CH₃ torsion in bromo(ethyl)silane: the A–E splitting

The CH₃ group of bromo(ethyl)silane (SMILES CC[SiH2]Br), with the dihedral Br–Si–C–C near 180°, turns about its C–C bond. In cm⁻¹, on 2π-periodic functions,

H = −5.75 d²/dφ² + V, V = 847(1 − cos 3φ)/2 + 3(1 − cos 6φ)/2.

V was fitted to MP2/def2-TZVP energies along a relaxed scan, and F = 5.75 comes from the reduced moment of inertia; the rounded numbers define H.

H mixes the waves exp(imφ) only within a class of m modulo 3. Let E_A and E_E be the lowest levels for m ≡ 0 and m ≡ 1, and bound δ = E_E − E_A. All claims are about this model, not about experiment.

Bounds, including derived ones, are rounded outwards (lower ones down, upper ones up). Widths, ratios and the difference of two Ritz values come from the printed numbers.

With c = cos 3φ, V = 426.5 − 423.5c − 3c² ≥ 0. The positive function exp(bc) has local energy Hψ/ψ = V + 51.75(bc − b²(1 − c²)). At b = 1.9 that is 239.6825 − 325.175c + 183.8175c², least at c = 0.885, so by Barta's inequality both levels are at least 95.87.

In plane waves the diagonal is 5.75m² + 425, and m is coupled to m ± 3 by −211.75 and to m ± 6 by −0.75. For E_E keep the 5 waves m = −5, −2, 1, 4, 7, whose diagonal entries are 568.75, 448, 430.75, 517, 706.75. The lowest eigenvector of this block is about (0.263, 0.568, 0.646, 0.412, 0.147), and gives E_E ≤ 108.9.

Since V ≥ 0 and E_E ≤ 108.9, on the omitted waves H − E_E is at least the diagonal matrix 5.75m² − 108.9, which is 259.1 at m = −8, 466.1 at m = 10, 586.85 at m = −11 and 862.85 at m = 13, and larger beyond. Eliminating them (a Schur complement) therefore takes at most Σₘ H_am H_mb/(5.75m² − 108.9) from the block, as a matrix in a and b. The corners lose 211.75²/259.1 + 0.75²/586.85 = 173.05 at m = −5 and 211.75²/466.1 + 0.75²/862.85 = 96.199 at m = 7; the off-diagonal entries beside them lose 0.613 and 0.341, and the diagonal loses 0.00217 at m = −2 and 0.00121 at m = 4. With 87.8 subtracted from its diagonal, the lowered block has the positive pivots 307.9, 213.7, 132.1, 87.46, 2.5. So E_E ≥ 87.8.

Keeping more waves of least |m| in each class gives (fewer than 3 do not bound δ, and are left out):

waves | E_A | E_E | δ | width/final δ | time
3 | [−420, 150] | ≤ 154.1 | no bound | – | 5 ms
5 | [94.4, 107.4] | [87.8, 108.9] | [−20, 15] | 200000 | 10 ms
7 | [101.76, 102.26] | [101.59, 102.44] | [−0.7, 0.7] | 8000 | 30 ms
9 | [101.944, 101.956] | [101.941, 101.964] | [−0.015, 0.020] | 200 | 40 ms
11 | [101.94759, 101.94774] | [101.94772, 101.94806] | [−0.00002, 0.00047] | 2.8 | 60 ms
13 | [101.9476170, 101.9476182] | [101.9477910, 101.9477941] | [0.0001728, 0.0001771] | 0.025 | 100 ms
15 | [101.9476172082, 101.9476172131] | [101.947791535, 101.947791551] | [0.000174321, 0.000174343] | 0.00013 | 100 ms
17 | [101.9476172088, 101.9476172089] | [101.9477915372, 101.9477915373] | [0.0001743283, 0.0001743285] | 1.1×10⁻⁶ | 100 ms

With 3 waves the omitted floor, 143.75 at |m| = 5, is not above the rounded upper bound 154.1, so E_E has no Schur bound. Barta's bound misses E_A by 6.1, or 35000 times δ, and the Schur bound overtakes it with 7 waves. The two levels' brackets separate with 13 waves. The difference of two Ritz values is no bound: with 9 waves it is 0.0080. For bromo(ethyl)silane the splitting is 5.2262 to 5.2263 MHz, 3.03×10⁻⁵ of the free rotor's value 5.75 cm⁻¹.

Changing one thing at a time:

change | waves | E_A | δ | lower end/0.0001743283
CD₃ (F = 3.09) | 21 | [75.430, 75.431] | [4.131×10⁻⁷, 4.133×10⁻⁷] | 0.00237
CT₃ (F = 2.21) | 23 | [64.037, 64.038] | [6.753×10⁻⁹, 6.754×10⁻⁹] | 3.87×10⁻⁵
cos 6φ term dropped | 15 | [101.33, 101.34] | [0.000178410, 0.000178426] | 1.02
coefficient 847 lowered to 720 | 15 | [93.811, 93.812] | [0.0005420, 0.0005422] | 3.11
coefficient 847 raised to 970 | 17 | [109.26, 109.27] | [6.231×10⁻⁵, 6.232×10⁻⁵] | 0.357

Without the term in cos 6φ H is Mathieu's operator with q = 847/51.75 ≈ 16.3671. The deep-well formula 310.5·√(2/π)·q^(3/4)·exp(−4√q) gives 0.0001890, which is 1.06 times the certified 0.000178410.

Gaps and ratios use the printed bounds unless stated. Intermediate decimals and uncertified values are each rounded from full precision. The final splitting is the row with 17 waves.